Choosing operators to bound an observable: 8 electrons in 6 orbitals of carbonyl ylide with its O–C3 bond stretched to 1.45 Å

Carbonyl ylide (C₂H₄O, SMILES C=[O+][CH2-], with its heavy atoms numbered from the left), with its O–C3 bond stretched from 1.29 to 1.45 Å. Bond lengths in Å: C1–O 1.29; C1–H4 1.07. We keep 8 electrons in 6 atom-centred combinations of RHF/6-31G* orbitals, and freeze the other 16. They are 1 = sp(O), 2 = sp(C1→H4), 3 = s(H4), 4 = p(C1), 5 = p(O), 6 = p(C3).

Let a_p and b_p remove an up and a down electron from orbital p, and E_pq = a_p†a_q + b_p†b_q. Then H = Σ h_pq E_pq + ½ Σ (pq|rs) (E_pq E_rs − δ_qr E_ps) is defined by these rounded integrals, with h_pq = h_qp and (pq|rs) = (qp|rs) = (rs|pq). Any others are set to zero. That can drop small repulsion integrals. With that and the rounding, this H is only a model of the active space. Energies are in millihartree.
h11 = −4015, h22 = −3078, h33 = −2370, h44 = −2854, h55 = −3829, h66 = −2199, h12 = −61, h13 = 1, h23 = −428, h45 = −101, h46 = −26, h56 = −49
(11|11) = 900, (11|22) = 330, (11|33) = 249, (11|44) = 328, (11|55) = 742, (11|66) = 301, (22|22) = 828, (22|33) = 510, (22|44) = 605, (22|55) = 343, (22|66) = 192, (33|33) = 817, (33|44) = 377, (33|55) = 247, (33|66) = 151, (44|44) = 596, (44|55) = 356, (44|66) = 203, (55|55) = 830, (55|66) = 322, (66|66) = 563
(12|12) = 2, (14|14) = 2, (15|15) = 77, (23|23) = 15, (24|24) = 69, (34|34) = 5, (45|45) = 5, (56|56) = 4
(11|12) = −2, (11|13) = 12, (11|23) = −5, (11|45) = −15, (11|46) = 5, (11|56) = −18, (22|12) = −17, (22|13) = −4, (22|23) = 8, (22|45) = −7, (22|46) = 10, (22|56) = −5, (33|12) = −10, (33|13) = −4, (33|23) = 24, (33|45) = −3, (33|46) = 2, (33|56) = −3, (44|12) = −6, (44|13) = −3, (44|23) = −9, (44|46) = 9, (44|56) = −4, (55|12) = 3, (55|13) = 7, (55|23) = −8, (55|45) = −12, (55|46) = 6, (55|56) = −17, (66|12) = 3, (66|23) = −4, (66|45) = −3, (66|46) = 9
(12|23) = −2, (14|15) = −6, (14|24) = −5, (15|16) = −5, (15|24) = 6, (24|25) = −4, (24|34) = 4

E₀ is the lowest energy of this finite-basis H for 8 electrons with total spin 0. ⟨H⟩ is linear in the moments γ_pq = ⟨E_pq⟩ and Γ(pq|rs) = ⟨E_pq E_rs⟩ − δ_qr γ_ps, the spin-free one- and two-electron reduced density matrices (RDMs). As H is real, we can take the state to be real, with γ_pq = γ_qp and Γ(pq|rs) = Γ(rs|pq) = Γ(qp|sr). Minimizing ⟨H⟩ over all values of the moments that meet a chosen set of necessary conditions is a semidefinite program, and gives a lower bound (the variational 2-RDM method, or bootstrap).

Our operators are the excitations E_pq, the triplet excitations M_pq = √6 b_p†a_q, the singlet pairs S_pq = b_q a_p + b_p a_q, the triplet pairs T_pq = √6 a_q a_p, the hole pairs S† and T†, and c_p = √2 a_p and c†. The square roots only clear fractions. Averaging a state over all directions of its spin leaves γ and Γ unchanged, so we always do so, for trial states too. Then γ and Γ determine the averages of our operators' products. Normal ordering gives
⟨E_pq†E_rs⟩ = δ_pr γ_qs + Γ(qp|rs)
⟨M_pq†M_rs⟩ = 3δ_pr γ_qs − Γ(qp|rs) − 2Γ(qs|rp)
⟨S_pq†S_rs⟩ = Γ(pr|qs) + Γ(ps|qr)
⟨T_pq†T_rs⟩ = Γ(pr|qs) − Γ(ps|qr)
For holes, add 2δ_pq w_rs + 2δ_rs w_pq − δ_ps w_rq − δ_rq w_ps to each Γ(pq|rs), where w = δ − γ.

The N-representability conditions that we impose are:
- Sum rules, two for the number of electrons and one for the total spin: Σ γ_pp = 8, Σ_r Γ(pq|rr) = 7γ_pq and Σ_r Γ(pr|rq) = −2γ_pq.
- Box bounds: 0 ≤ γ_pp ≤ 2, 0 ≤ Γ(pp|qq) ≤ 4, and any other γ is within ±1 and Γ within ±2.
- ⟨A†A⟩ ≥ 0 for each single operator A above.
- The square O†O has ⟨O†O⟩ ≥ 0 for every real combination O of the operators in a chosen basis, so that their moment matrix ⟨A†B⟩ is positive semidefinite. It has a block for each type of operator, and the constant 1 counts as type E. Complete blocks give the P (S, T), Q (S†, T†) and G (E, M) conditions.

This H is small enough to diagonalize, so we do that first. To make a trial state, we take the main kets of the exact lowest state, and optimize and round their amplitudes. This trial state, which we don't normalize, gives an upper bound. In its kets, pq creates the singlet pair a_p†b_q† + a_q†b_p†, and pp creates a_p†b_p†.
ψ = 100|11 23 46 55⟩ + 92|11 22 46 55⟩ − 72|11 23 45 66⟩ + 71|11 33 46 55⟩ − 70|11 22 45 66⟩ − 57|11 22 55 66⟩ − 53|11 23 55 66⟩ − 52|11 23 44 56⟩ − 49|11 33 45 66⟩ − 47|11 22 44 56⟩ − 41|11 33 44 56⟩ − 34|11 33 55 66⟩ − 31|11 23 44 66⟩ − 30|11 22 44 66⟩ − 24|11 23 44 55⟩ − 23|11 33 44 66⟩ − 21|11 22 44 55⟩ − 19|11 33 44 55⟩ − 10|13 22 46 55⟩ + 8|12 33 46 55⟩ + 7|11 24 36 55⟩ + 7|13 22 55 66⟩ + 6|13 22 45 66⟩ − 5|12 33 55 66⟩ − 4|11 24 35 66⟩ − 4|12 33 45 66⟩ + 4|13 22 44 56⟩ − 3|12 33 44 56⟩ + 2|13 22 44 66⟩ + 2|23 44 55 66⟩
Its energy is U ≈ −15644.934, and its correlation energy, counted from the determinant of its most occupied natural orbitals, is 71. The orbitals hold 1.99, 1.12, 0.89, 1.10, 1.55 and 1.34 electrons, each rounded separately. By the gap we mean U minus the lower bound, and by a gain or loss a rise or fall of the lower bound. We also solve with complete blocks beforehand, and use that bound and E₀ to judge our progress and decide when to stop.

We want to bound X = −0.25Γ(22|44) − 0.5Γ(24|42) in the lowest state with this number and spin. It is the correlation of the spins in orbitals 2 and 4, ⟨s_2·s_4⟩, and is 0.021 in ψ. That lowest state has ⟨H⟩ ≤ U, so we add that to the conditions, and find the least and the greatest X that they allow. We start from 61 operators, add 6 by a greedy search for the energy's bound, and drop 28 that add little to it. That gives this basis:
Block E: 1, E12, E13, E22, E23, E32, E33, E44, E45, E46, E54, E55, E56, E66
Block M: M12, M22, M23, M32, M33, M44, M45, M54, M55, M56, M66
Block S: S23, S33, S44, S45
Block S†: S11†, S22†, S23†, S33†, S44†, S45†, S55†, S66†
Block c†: c4†, c6†

We first find the interval that complete blocks allow, so that we can stop if ours gets nearly as narrow. At each step we look for single operators or groups of up to three that would rule out the solution at either end, and shortlist them by cheap estimates that use ψ. We try each candidate by solving for both ends again, and keep the one that narrows the interval most per operator. Those that we show or work through are picked afterwards: the winner, the best for each end and for the energy, and a sample that favours the better ones. We give each with the lowest eigenvalue that its block would have at each end's solution, and with what it would gain for the energy's own lower bound. The ends are rounded outwards, and their rises and falls follow from the rounded ends. Choices are made before rounding, and ties or very near ties are broken arbitrarily. Gains, losses and computed bounds follow from the rounded gaps, so a very small gain or loss shows as zero. Moments, matrix entries, weights and other diagnostics are each rounded from unrounded values, so they can disagree in the last digits, or show as zero when small. Numbers are computed in floating point unless they are called proved. Proved bounds are also rounded outwards, and the proof rounds U up. By the minimizer we mean the optimal moments, taken near their analytic centre if they aren't unique.

Step 1. Now −0.237 ≤ X ≤ 0.250, and the gap is 104.4. We try 21 candidates, and show 6.
The solution with the least X has Γ(15|16) = 2 (0.00 in ψ; coefficient −10 in ⟨H⟩, counting every term with this moment), γ11 = 1.97, γ55 = 1.62, γ66 = 1.32, Γ(11|11) = 1.94, Γ(55|66) = 2.01 and Γ(56|65) = −0.81. For O = S11† − S56†,
⟨O†O⟩ = [4 − 4γ11 + 2Γ(11|11)] + [2 − γ55 − γ66 + Γ(55|66) + Γ(56|65)] − 4Γ(15|16) = 0.00 + 0.26 − 8.00 = −7.74, against 0.27 in ψ.
add | eigenvalue at the least X | at the greatest | rise of the least X | fall of the greatest | gain for the energy
E14, E15, E42 | −2.4 | −2.8 | 0.066 | 0.025 | 42.8
E21 | −0.024 | −0.021 | 0.007 | 0.000 | 2.9
M21 | −0.020 | −0.058 | 0.002 | 0.000 | 0.7
M46 | −1.9 | −2.0 | 0.016 | 0.000 | 8.3
S12† | −4.3 | −4.0 | 0.029 | 0.004 | 20.2
S56† | −3.9 | −4.0 | 0.042 | 0.010 | 31.3
We keep S56†, which puts a singlet pair into p(O) and p(C3).

Step 2. Now −0.195 ≤ X ≤ 0.240, and the gap is 73.1. We try 20 candidates, and show 6.
The solution with the least X has Γ(14|24) = 2 (0.00 in ψ; coefficient −10 in ⟨H⟩), γ11 = 1.97, γ22 = 1.09, γ44 = 1.09, Γ(11|22) = 2.14, Γ(12|21) = −1.05 and Γ(44|44) = 0.26. For O = S12† − S44†,
⟨O†O⟩ = [2 − γ11 − γ22 + Γ(11|22) + Γ(12|21)] + [4 − 4γ44 + 2Γ(44|44)] − 4Γ(14|24) = 0.03 + 0.16 − 8.00 = −7.81, against 0.31 in ψ.
add | at the least | at the greatest | rise | fall | energy
E14, E15, E42 | −2.4 | −2.8 | 0.083 | 0.048 | 42.3
E64 | −1.2 | −1.0 | 0.032 | 0.017 | 16.0
M46 | −2.2 | −2.0 | 0.022 | 0.010 | 9.8
S66 | −0.0039 | −0.0016 | 0.001 | 0.000 | 0.0
S12† | −4.3 | −4.2 | 0.036 | 0.018 | 20.3
S46† | −0.92 | −0.65 | 0.025 | 0.007 | 9.6
We keep S12†, which puts a singlet pair into sp(O) and sp(C1→H4).

Step 3. Now −0.159 ≤ X ≤ 0.222, and the gap is 52.8. We try 20 candidates, and show 5.
The solution with the least X has Γ(46|66) = −0.92 (−0.46 in ψ; coefficient 18 in ⟨H⟩), γ46 = −0.78 (−0.58 in ψ; coefficient −52 in ⟨H⟩), γ44 = 1.09, γ66 = 1.34, Γ(44|44) = 0.27, Γ(44|46) = −0.13, Γ(44|66) = 1.43, Γ(46|64) = 0.13 and Γ(66|66) = 0.69. For O = E66 + 0.9 E64 − 0.7 E44,
⟨O†O⟩ = [γ66 + Γ(66|66)] + 0.81[γ44 + Γ(46|64)] + 0.49[γ44 + Γ(44|44)] + 1.8[γ46 + Γ(46|66)] − 1.4Γ(44|66) − 1.26Γ(44|46) = 2.03 + 0.99 + 0.67 − 3.06 − 2.00 + 0.16 = −1.21, against 0.29 in ψ.
add | at the least | at the greatest | rise | fall | energy
E64 | −1.1 | −1.1 | 0.035 | 0.024 | 15.8
E65 | −0.38 | −0.22 | 0.019 | 0.011 | 8.9
M13 | −0.16 | −0.14 | 0.004 | 0.002 | 0.5
M64 | −1.6 | −1.6 | 0.008 | 0.005 | 2.5
S22 | −0.0094 | −0.039 | 0.000 | 0.001 | 0.4
We keep E64, which moves an electron from p(C1) to p(C3).

Step 4. Now −0.124 ≤ X ≤ 0.198, and the gap is 37.0. We try 21 candidates, and show 7.
The solution with the least X has Γ(15|24) = −2 (0.00 in ψ; coefficient 12 in ⟨H⟩) and Γ(14|25) = 1.97 (0.00 in ψ; coefficient 0 in ⟨H⟩). For A = T12† and B = T45†,
⟨A†A⟩ = 6 − 3γ11 − 3γ22 + Γ(11|22) − Γ(12|21) = 0.00
⟨A†B⟩ = Γ(14|25) − Γ(15|24) = 3.97, ⟨B†B⟩ = 6 − 3γ44 − 3γ55 + Γ(44|55) − Γ(45|54) = 0
So O = A − B has ⟨O†O⟩ = −7.9, against less than 0.01 in ψ.
add | at the least | at the greatest | rise | fall | energy
E14, E52 | −1.9 | −1.8 | 0.066 | 0.050 | 23.0
M31 | −0.012 | −0.028 | 0.001 | 0.000 | 0.2
M65 | −0.022 | −0.087 | 0.001 | 0.001 | 0.2
S12 | −0.0075 | −0.0068 | 0.001 | 0.000 | 0.3
S22 | −0.030 | −0.0038 | 0.001 | 0.000 | 0.6
S46† | −0.18 | −0.20 | 0.001 | 0.001 | 0.4
T12†, T45† | −4.0 | −4.0 | 0.068 | 0.054 | 23.8
We keep T12† and T45†.

Step 5. Now −0.056 ≤ X ≤ 0.144, and the gap is 13.15. We try 25 candidates, and show 7.
The solution with the greatest X has Γ(26|43) = 0 (0.28 in ψ; coefficient 0 in ⟨H⟩) and Γ(24|42) = −0.87 (−0.65 in ψ; coefficient 69 in ⟨H⟩). For A = S24† and B = S36†,
⟨A†A⟩ = 2 − γ22 − γ44 + Γ(22|44) + Γ(24|42) = 0.07
⟨A†B⟩ = Γ(23|46) + Γ(26|43) = −0.51, ⟨B†B⟩ = 2 − γ33 − γ66 + Γ(33|66) + Γ(36|63) = 0.14
So O = A + 0.9B has ⟨O†O⟩ = −0.73, against 0.15 in ψ.
add | at the least | at the greatest | rise | fall | energy
E21 | −0.012 | −0.013 | 0.018 | 0.010 | 2.86
E65 | −0.21 | −0.19 | 0.006 | 0.005 | 1.30
M64 | −0.84 | −0.88 | 0.002 | 0.001 | 0.20
S12 | −0.0057 | −0.0066 | 0.001 | 0.001 | 0.27
S56, S66 | −0.16 | −0.11 | 0.000 | 0.001 | 0.12
S24†, S36† | −0.14 | −0.41 | 0.000 | 0.000 | 0.00
T56† | −0.017 | −0.0034 | 0.001 | 0.000 | 0.05
We keep E21, which moves an electron from sp(O) to sp(C1→H4).

Step 6. Now −0.038 ≤ X ≤ 0.134, and the gap is 10.29. We try 25 candidates, and show 8.
The solution with the greatest X has Γ(24|63) = 0 (0.28 in ψ; coefficient 0 in ⟨H⟩) and Γ(26|43) = 0 (0.28 in ψ; coefficient 0 in ⟨H⟩). For A = M23, B = M32 and C = M46,
⟨A†A⟩ = 3γ33 − 2Γ(22|33) − Γ(23|32) = 0.93
⟨A†B⟩ = −3Γ(23|23) = −1.18, ⟨B†B⟩ = 3γ22 − 2Γ(22|33) − Γ(23|32) = 1.55
⟨A†C⟩ = −Γ(23|64) − 2Γ(24|63) = 0.79, ⟨B†C⟩ = −Γ(23|46) − 2Γ(26|43) = 0.52, ⟨C†C⟩ = 3γ66 − 2Γ(44|66) − Γ(46|64) = 1.21
So O = A + 0.7B − 0.7C has ⟨O†O⟩ = −1.0, against 0.62 in ψ.
add | at the least | at the greatest | rise | fall | energy
E24, E34 | −0.051 | −0.023 | 0.001 | 0.000 | 0.00
E65 | −0.13 | −0.18 | 0.006 | 0.006 | 1.21
M46 | −1.0 | −0.86 | 0.000 | 0.000 | 0.11
S22 | −0.072 | −0.0069 | 0.006 | 0.000 | 0.50
S24, S34 | 0 | −0.048 | 0.000 | 0.003 | 0.13
S56, S66 | −0.12 | −0.12 | 0.000 | 0.000 | 0.13
S66 | −0.012 | −0.016 | 0.000 | 0.000 | 0.13
S46† | −0.11 | −0.16 | 0.001 | 0.000 | 0.27
We keep E65, which moves an electron from p(O) to p(C3).

Step 7. Now −0.032 ≤ X ≤ 0.128, and the gap is 9.08. We try 23 candidates, and show 7.
The solution with the least X has Γ(24|24) = −0.061 (0.00 in ψ; coefficient 69 in ⟨H⟩), Γ(24|34) = 0.033 (0.000 in ψ; coefficient 8 in ⟨H⟩), Γ(22|22) = 0.547, Γ(22|23) = 0.5545, Γ(22|33) = 0.590, Γ(23|32) = 0.556 and Γ(44|44) = 0.37. For O = S22 − S23 + 0.2 S44,
⟨O†O⟩ = 2Γ(22|22) + [Γ(22|33) + Γ(23|32)] + 0.08Γ(44|44) − 4Γ(22|23) + 0.8Γ(24|24) − 0.8Γ(24|34) = 1.094 + 1.146 + 0.030 − 2.218 − 0.049 − 0.026 = −0.023, against 0.046 in ψ.
add | at the least | at the greatest | rise | fall | energy
E31 | −0.0086 | −0.0053 | 0.001 | 0.001 | 0.33
M21 | −0.018 | −0.016 | 0.000 | 0.002 | 0.40
S22 | −0.067 | −0.0076 | 0.006 | 0.000 | 0.51
S26, S36 | −0.049 | 0 | 0.000 | 0.000 | 0.00
S26†, S34† | −0.34 | −0.080 | 0.000 | 0.000 | 0.00
T13† | −0.0027 | −0.0045 | 0.000 | 0.000 | 0.00
T23† | −0.0029 | −0.0092 | 0.000 | 0.000 | 0.12
We keep S22, which takes a singlet pair from sp(C1→H4).

Step 8. Now −0.026 ≤ X ≤ 0.128, and the gap is 8.57. We try 24 candidates, and show 7.
The solution with the greatest X has Γ(26|43) = 0 (0.28 in ψ; coefficient 0 in ⟨H⟩) and Γ(24|63) = 0 (0.28 in ψ; coefficient 0 in ⟨H⟩). For A = M23, B = M64 and C = M32,
⟨A†A⟩ = 3γ33 − 2Γ(22|33) − Γ(23|32) = 0.92
⟨A†B⟩ = −Γ(23|46) − 2Γ(26|43) = 0.47, ⟨B†B⟩ = 3γ44 − 2Γ(44|66) − Γ(46|64) = 0.51
⟨A†C⟩ = −3Γ(23|23) = −1.18, ⟨B†C⟩ = −Γ(23|64) − 2Γ(24|63) = 0.69, ⟨C†C⟩ = 3γ22 − 2Γ(22|33) − Γ(23|32) = 1.56
So O = A − B + 0.9C has ⟨O†O⟩ = −1.6, against 0.58 in ψ.
add | at the least | at the greatest | rise | fall | energy
M13 | −0.10 | −0.10 | 0.000 | 0.001 | 0.18
S12 | −0.018 | −0.0083 | 0.003 | 0.000 | 0.05
M21 | −0.017 | −0.016 | 0.001 | 0.002 | 0.37
M64 | −0.83 | −0.79 | 0.001 | 0.000 | 0.08
S26, S36 | −0.033 | 0 | 0.000 | 0.000 | 0.00
S46† | −0.083 | −0.15 | 0.001 | 0.002 | 0.11
T23† | −0.0027 | −0.0087 | 0.000 | 0.000 | 0.16
We keep S12, which takes a singlet pair from sp(O) and sp(C1→H4).

Step 9. Now −0.0223 ≤ X ≤ 0.1271, and the gap is 8.52. We try 24 candidates, and show 9.
The solution with the least X has Γ(34|43) = −0.543 (−0.45 in ψ; coefficient 5 in ⟨H⟩), Γ(24|43) = −0.576 (−0.53 in ψ; coefficient 8 in ⟨H⟩), γ44 = 1.109 and Γ(24|42) = −0.563. For O = E24 + E34,
⟨O†O⟩ = [γ44 + Γ(24|42)] + [γ44 + Γ(34|43)] + 2Γ(24|43) = 0.546 + 0.566 − 1.152 = −0.040, against 0.038 in ψ.
add | at the least | at the greatest | rise | fall | energy
E24, E34 | −0.020 | −0.020 | 0.0002 | 0.0021 | 0.00
M21 | −0.013 | −0.015 | 0.0008 | 0.0023 | 0.40
M64 | −0.82 | −0.80 | 0.0007 | 0.0001 | 0.09
S24, S34 | 0 | −0.038 | 0.0000 | 0.0038 | 0.01
S55 | −0.020 | −0.0065 | 0.0012 | 0.0002 | 0.01
S56 | −0.040 | −0.058 | 0.0004 | 0.0006 | 0.12
S56, S66 | −0.13 | −0.17 | 0.0008 | 0.0008 | 0.14
S66 | −0.0079 | −0.024 | 0.0006 | 0.0007 | 0.13
S26†, S34† | −0.29 | −0.082 | 0.0000 | 0.0000 | 0.00
We keep M21, which moves an electron from sp(O) to sp(C1→H4) and flips its spin.

Step 10. Now −0.0215 ≤ X ≤ 0.1248, and the gap is 8.12. We try 22 candidates, and show 11.
The solution with the greatest X has Γ(14|15) = 0.015 (0.004 in ψ; coefficient −12 in ⟨H⟩) and Γ(14|16) = 0 (−0.006 in ψ; coefficient 0 in ⟨H⟩). For A = S11†, B = S45† and C = S46†,
⟨A†A⟩ = 4 − 4γ11 + 2Γ(11|11) = 0.002
⟨A†B⟩ = 2Γ(14|15) = 0.031, ⟨B†B⟩ = 2 − γ44 − γ55 + Γ(44|55) + Γ(45|54) = 0.528
⟨A†C⟩ = 2Γ(14|16) = 0, ⟨B†C⟩ = −γ56 + Γ(44|56) + Γ(45|64) = −0.715, ⟨C†C⟩ = 2 − γ44 − γ66 + Γ(44|66) + Γ(46|64) = 0.96
So O = A − 0.9B − 0.6C has ⟨O†O⟩ = −0.053, against 0.0026 in ψ.
add | at the least | at the greatest | rise | fall | energy
E24, E34 | −0.021 | −0.023 | 0.0004 | 0.0024 | 0.00
E31 | −0.014 | −0.0051 | 0.0009 | 0.0004 | 0.25
E62, E63 | −0.025 | −0.021 | 0.0002 | 0.0005 | 0.00
M11, M46, M64 | −1.3 | −1.2 | 0.0027 | 0.0047 | 0.40
M46 | −0.84 | −0.75 | 0.0001 | 0.0000 | 0.01
M65 | −0.013 | −0.12 | 0.0005 | 0.0014 | 0.08
S24, S34 | 0 | −0.030 | 0.0000 | 0.0028 | 0.00
S55 | −0.019 | −0.0056 | 0.0012 | 0.0002 | 0.00
S24†, S35† | 0 | −0.034 | 0.0000 | 0.0008 | 0.01
S26†, S34† | −0.29 | −0.063 | 0.0000 | 0.0000 | 0.00
S46† | −0.065 | −0.14 | 0.0009 | 0.0017 | 0.11
We keep S46†, which puts a singlet pair into p(C1) and p(C3).

Step 11. Now −0.0206 ≤ X ≤ 0.1231, and the gap is 8.01. We try 24 candidates, and show 9.
The solution with the greatest X has Γ(24|63) = 0 (0.28 in ψ; coefficient 0 in ⟨H⟩) and Γ(26|43) = 0 (0.28 in ψ; coefficient 0 in ⟨H⟩). For A = M23, B = M32 and C = M46,
⟨A†A⟩ = 3γ33 − 2Γ(22|33) − Γ(23|32) = 0.92
⟨A†B⟩ = −3Γ(23|23) = −1.18, ⟨B†B⟩ = 3γ22 − 2Γ(22|33) − Γ(23|32) = 1.57
⟨A†C⟩ = −Γ(23|64) − 2Γ(24|63) = 0.68, ⟨B†C⟩ = −Γ(23|46) − 2Γ(26|43) = 0.45, ⟨C†C⟩ = 3γ66 − 2Γ(44|66) − Γ(46|64) = 1.25
So O = A + 0.7B − 0.6C has ⟨O†O⟩ = −0.71, against 0.46 in ψ.
add | at the least | at the greatest | rise | fall | energy
E24, E34 | −0.022 | −0.021 | 0.0003 | 0.0022 | 0.00
E31 | −0.012 | −0.0076 | 0.0008 | 0.0006 | 0.26
M13 | −0.089 | −0.093 | 0.0002 | 0.0005 | 0.16
M46 | −0.86 | −0.76 | 0.0006 | 0.0002 | 0.11
S46 | −0.022 | −0.00032 | 0.0014 | 0.0000 | 0.00
S55, S56 | −0.077 | −0.13 | 0.0014 | 0.0010 | 0.12
S55, S56, S66 | −0.14 | −0.26 | 0.0015 | 0.0016 | 0.14
S56, S66 | −0.079 | −0.19 | 0.0006 | 0.0009 | 0.13
S66 | −0.0037 | −0.025 | 0.0004 | 0.0008 | 0.11
We keep E31, which moves an electron from sp(O) to s(H4).

Step 12. Now −0.0198 ≤ X ≤ 0.1225, and the gap is 7.75. We try 23 candidates, and show 8.
The solution with the greatest X has Γ(24|42) = −0.82 (−0.65 in ψ; coefficient 69 in ⟨H⟩) and Γ(22|44) = 1.16 (1.22 in ψ). For A = S24† and B = S34†,
⟨A†A⟩ = 2 − γ22 − γ44 + Γ(22|44) + Γ(24|42) = 0.12
⟨A†B⟩ = −γ23 + Γ(23|44) + Γ(24|43) = −0.40, ⟨B†B⟩ = 2 − γ33 − γ44 + Γ(33|44) + Γ(34|43) = 0.77
So O = A + 0.5B has ⟨O†O⟩ = −0.088, against 0.053 in ψ.
add | at the least | at the greatest | rise | fall | energy
M11, M46, M64 | −1.3 | −1.2 | 0.0020 | 0.0059 | 0.40
M31 | −0.040 | −0.030 | 0.0000 | 0.0005 | 0.10
S11 | −0.00027 | −0.00030 | 0.0001 | 0.0001 | 0.01
S46 | −0.021 | −0.00034 | 0.0013 | 0.0001 | 0.01
S13† | −0.0085 | −0.023 | 0.0000 | 0.0008 | 0.20
S24†, S34† | −0.020 | −0.072 | 0.0003 | 0.0184 | 0.27
T23† | −0.0042 | −0.010 | 0.0008 | 0.0008 | 0.16
T46† | −0.0073 | −0.0022 | 0.0006 | 0.0001 | 0.06
We keep S24† and S34†.

Step 13. Now −0.0195 ≤ X ≤ 0.1041, and the gap is 7.48. We try 23 candidates, and show 11.
The solution with the greatest X has Γ(24|42) = −0.79 (−0.65 in ψ; coefficient 69 in ⟨H⟩), Γ(24|43) = −0.468 (−0.53 in ψ; coefficient 8 in ⟨H⟩), Γ(22|44) = 1.15 (1.22 in ψ), Γ(23|44) = 1.061, Γ(33|44) = 1.04 and Γ(34|43) = −0.31. For O = S24 − 0.7 S34,
⟨O†O⟩ = [Γ(22|44) + Γ(24|42)] + 0.49[Γ(33|44) + Γ(34|43)] − 1.4[Γ(23|44) + Γ(24|43)] = 0.360 + 0.358 − 0.830 = −0.112, against 0.074 in ψ.
add | at the least | at the greatest | rise | fall | energy
E42, E43 | 0 | −0.040 | 0.0000 | 0.0065 | 0.00
M64 | −0.85 | −0.85 | 0.0006 | 0.0001 | 0.09
M65 | −0.020 | −0.062 | 0.0001 | 0.0009 | 0.07
S24, S34 | 0 | −0.073 | 0.0000 | 0.0209 | 0.04
S46 | −0.020 | −0.075 | 0.0012 | 0.0005 | 0.03
S55, S56, S66 | −0.12 | −0.30 | 0.0013 | 0.0013 | 0.12
S56 | −0.017 | −0.061 | 0.0002 | 0.0005 | 0.09
S66 | −0.0032 | −0.0034 | 0.0003 | 0.0006 | 0.10
S36† | −0.19 | −0.32 | 0.0000 | 0.0000 | 0.00
T23† | −0.0031 | −0.010 | 0.0005 | 0.0004 | 0.17
T56† | −0.0071 | −0.0044 | 0.0007 | 0.0001 | 0.08
We keep S24 and S34.

We have added 16 operators. We stop here to keep the program small. A greedy search for the energy's bound, in which we allow larger groups, would have added E21, E31, E64, E65, M21, M46, M64, M65, S22, S12†, S13†, S56†, T12† and T45† instead. It takes two more steps, which we undo because they gain less per operator than this search's threshold for a last step, about 1.3% of the gap. For X the threshold was 0.4% of the interval's width, so the comparison isn't on equal terms.
basis | least X | greatest X | energy's gap
chosen for X | −0.020 | 0.084 | 7.44
chosen for the energy | −0.021 | 0.117 | 7.15
complete | −0.002 | 0.053 | 2.918

For a proof, we bound H + fX from below with our basis, where 1/|f| is about the multiplier of the energy condition at each end. The certificates, rounded to rational numbers and verified in exact arithmetic, prove that in every state with this number and spin:
⟨H⟩ + 150X ≥ −15647.86, so ⟨H⟩ ≤ −15644.93 gives X ≥ −0.020.
⟨H⟩ − 420X ≥ −15679.86, so ⟨H⟩ ≤ −15644.93 gives X ≤ 0.084.
So we have proved −0.020 ≤ X ≤ 0.084 in the lowest state of this H with this number and spin. The exact state from our earlier diagonalization has X ≈ 0.021.